Order of two Bloch levels at X in a square lattice with plane group p4

A particle in the infinite continuum has H = −∇² + V, with

V = −1.5 C₁ − 3 C₂
C₁ = cos(2x + y) + cos(x − 2y)
C₂ = cos 2x cos 2y

Lengths are in units of a/2π and energies of (2πħ/a)²/2m, for a square of side a. Reciprocal vectors G = (h, j) have integer entries, and |G|² = h² + j².

At Bloch vector k = (1/2, 0), sector A is odd under (x, y) → (−x, −y). Sector B is even under (−x, −y). Bound their lowest levels, E_A and E_B, and Δ = E_B − E_A.

Bounds are rounded outwards (lower ones down, upper ones up). Percentages, and bounds on Δ for this V, come from the printed numbers.

Term by term, V ≥ v = −(1.5×2 + 3×1) = −6.

Sector A has symmetrized waves of kinetic energy 0.25, 1.25, 1.25, …, of which 15 are needed.

function | kinetic energy t | mean square
f₁ = sin(x/2) | 0.25 | 1/2
f₂ = sin(x/2 + y) | 1.25 | 1/2
f₃ = sin(3x/2 + y) | 3.25 | 1/2
f₄ = sin(x/2 − 2y) | 4.25 | 1/2
f₅ = sin(3x/2 + 2y) | 6.25 | 1/2
f₆ = sin(3x/2 − 2y) | 6.25 | 1/2
f₇ = sin(5x/2 + y) | 7.25 | 1/2
f₈ = sin(5x/2 − y) | 7.25 | 1/2
f₉ = sin(x/2 + 3y) | 9.25 | 1/2
f₁₀ = sin(x/2 − 3y) | 9.25 | 1/2
f₁₁ = sin(5x/2 + 2y) | 10.25 | 1/2
f₁₂ = sin(5x/2 − 2y) | 10.25 | 1/2
f₁₃ = sin(7x/2 − y) | 13.25 | 1/2
f₁₄ = sin(7x/2 + 2y) | 16.25 | 1/2
f₁₅ = sin(7x/2 + 3y) | 21.25 | 1/2

C₁f₁ = −(1/2) f₃ − (1/2) f₄ + (1/2) f₆ + (1/2) f₇
C₂f₁ = −(1/4) f₅ − (1/4) f₆ + (1/4) f₁₁ + (1/4) f₁₂
Vf₁ = 0.75 f₃ + 0.75 f₄ + 0.75 f₅ − 0.75 f₇ − 0.75 f₁₁ − 0.75 f₁₂
C₁f₃ = −(1/2) f₁ + (1/2) f₈ + (1/2) f₉ + (1/2) f₁₄
C₂f₃ = −(1/4) f₂ − (1/4) f₁₀ + (1/4) f₁₃ + (1/4) f₁₅
Vf₃ = 0.75 f₁ + 0.75 f₂ − 0.75 f₈ − 0.75 f₉ + 0.75 f₁₀ − 0.75 f₁₃ − 0.75 f₁₄ − 0.75 f₁₅

So f₁ has energy θ = 0.25, and squared couplings (after normalization) w₃ = 0.75² = 0.5625, w₄ = 0.75² = 0.5625, w₅ = 0.75² = 0.5625, w₇ = 0.75² = 0.5625, w₁₁ = 0.75² = 0.5625 and w₁₂ = 0.75² = 0.5625. Orthogonal to f₁ and f₃, H ≥ t + v ≥ 1.25 − 6 = −4.75. So E = −4.83 is a lower bound if the Schur complement of H − E on f₁ and f₃ is nonnegative. Each other function lowers that by at most the product of its couplings over t + v − E, which leaves 1/2 × [[a, b], [b, c]], with
a = 5.08 − 0.5625/3.08 − 0.5625/5.08 − 0.5625/6.08 − 1.125/9.08 ≥ 4.57
c = 8.08 − 0.5625/0.08 − 0.5625/6.08 − 1.125/8.08 − 0.5625/12.08 − 0.5625/15.08 − 0.5625/20.08 ≥ 0.705
b = 0.75
As a > 0 and ac ≥ b², E_A ≥ −4.83. From above, f₁ + u f₃ has energy (0.25 + 1.5 u + 3.25 u²)/(1 + u²), and u = −0.24 gives E_A ≤ 0.08.

Sector B starts at t = 0.25, 1.25, 1.25, …, of which 14 are needed.

function | t | mean square
g₁ = cos(x/2) | 0.25 | 1/2
g₂ = cos(3x/2 + y) | 3.25 | 1/2
g₃ = cos(x/2 − 2y) | 4.25 | 1/2
g₄ = cos(3x/2 + 2y) | 6.25 | 1/2
g₅ = cos(3x/2 − 2y) | 6.25 | 1/2
g₆ = cos(5x/2 + y) | 7.25 | 1/2
g₇ = cos(x/2 + 3y) | 9.25 | 1/2
g₈ = cos(5x/2 + 2y) | 10.25 | 1/2
g₉ = cos(5x/2 − 2y) | 10.25 | 1/2
g₁₀ = cos(7x/2) | 12.25 | 1/2
g₁₁ = cos(7x/2 − y) | 13.25 | 1/2
g₁₂ = cos(x/2 + 4y) | 16.25 | 1/2
g₁₃ = cos(5x/2 − 4y) | 22.25 | 1/2
g₁₄ = cos(7x/2 − 4y) | 28.25 | 1/2

C₁g₁ = (1/2) g₂ + (1/2) g₃ + (1/2) g₅ + (1/2) g₆
C₂g₁ = (1/4) g₄ + (1/4) g₅ + (1/4) g₈ + (1/4) g₉
Vg₁ = −0.75 g₂ − 0.75 g₃ − 0.75 g₄ − 1.5 g₅ − 0.75 g₆ − 0.75 g₈ − 0.75 g₉
C₁g₅ = (1/2) g₁ + (1/2) g₇ + (1/2) g₁₁ + (1/2) g₁₃
C₂g₅ = (1/4) g₁ + (1/4) g₁₀ + (1/4) g₁₂ + (1/4) g₁₄
Vg₅ = −1.5 g₁ − 0.75 g₇ − 0.75 g₁₀ − 0.75 g₁₁ − 0.75 g₁₂ − 0.75 g₁₃ − 0.75 g₁₄

Here θ = 0.25, and w₂ = 0.75² = 0.5625, w₃ = 0.75² = 0.5625, w₄ = 0.75² = 0.5625, w₅ = 1.5² = 2.25, w₆ = 0.75² = 0.5625, w₈ = 0.75² = 0.5625 and w₉ = 0.75² = 0.5625. Keeping g₁ and g₅, with E = −4.76 below 1.25 − 6:
a = 5.01 − 0.5625/2.01 − 0.5625/3.01 − 0.5625/5.01 − 0.5625/6.01 − 1.125/9.01 ≥ 4.212
c = 11.01 − 0.5625/8.01 − 0.5625/11.01 − 0.5625/12.01 − 0.5625/15.01 − 0.5625/21.01 − 0.5625/27.01 ≥ 10.756
b = −1.5
As a > 0 and ac ≥ b², E_B ≥ −4.76. From above, g₁ + u g₅ has energy (0.25 − 3 u + 6.25 u²)/(1 + u²), and u = 0.24 gives E_B ≤ −0.10.

So far −4.84 ≤ Δ ≤ 4.73, which leaves the order open. Now let P project on a sector's n functions of least kinetic energy, listed above or not. Ritz's upper bound ignores the rest. Schur's lower bound keeps the couplings to them, but lowers V to −6 among them. Aronszajn's lowers W = V + 6 ≥ 0 to WP(PWP)⁻¹PW, and also bounds the second level, which Temple's inequality needs.

sector | n | Ritz (upper) | Schur | Aronszajn | Temple | (upper − best lower)/splitting | time
A | 1 | 0.25 | −4.76 | −4.76 | no bound | 980% | 3 ms
A | 3 | 0.25 | −3.91 | −3.77 | no bound | 786% | 3 ms
A | 8 | −0.07 | −1.12 | −0.95 | no bound | 172% | 4 ms
A | 19 | −0.355 | −0.375 | −0.374 | −0.814 | 3.7% | 5 ms
A | 43 | −0.3670 | −0.3685 | −0.3685 | −0.4249 | 0.29% | 8 ms
A | 96 | −0.36819543 | −0.36819601 | −0.36819601 | −0.36825524 | 0.00011% | 18 ms
B | 1 | 0.25 | −4.76 | −4.76 | no bound | 980% | 4 ms
B | 3 | 0.25 | −3.91 | −3.77 | no bound | 786% | 4 ms
B | 8 | −0.14 | −1.93 | −1.59 | no bound | 284% | 4 ms
B | 19 | −0.80 | −0.93 | −0.91 | −2.71 | 22% | 5 ms
B | 43 | −0.8756 | −0.8803 | −0.8801 | −1.0348 | 0.88% | 8 ms
B | 96 | −0.8794797 | −0.8794825 | −0.8794825 | −0.8797074 | 0.00055% | 20 ms

Hence −0.51128707 ≤ Δ ≤ −0.51128369, and B is lower. Among all the levels at this k (uncertified), E_A is band 2 and E_B is band 1.

First-order perturbation theory gives Δ = 0, missing the splitting. Second order gives 0.25 − 0.5625/3 − 0.5625/4 − 0.5625/6 − 0.5625/7 − 1.125/10 ≈ −0.3647 for A, which is provably too high, by about 0.68% of |Δ|. For B it gives 0.25 − 0.5625/3 − 0.5625/4 − 2.8125/6 − 0.5625/7 − 1.125/10 ≈ −0.7397, which is provably too high, by about 27% of |Δ|.

With λV in place of V, the two unrounded second-order sums predict Δ ≈ −0.375 λ².

λ | predicted | certified Δ
−1 | −0.375 | [−0.193, −0.192]
0.25 | −0.0234 | [−0.0235, −0.0234]
0.5 | −0.0938 | [−0.0976, −0.0975]
1 | −0.375 | [−0.512, −0.511]
2 | −1.50 | [−2.17, −2.16]
4 | −6.00 | [−5.87, −5.86]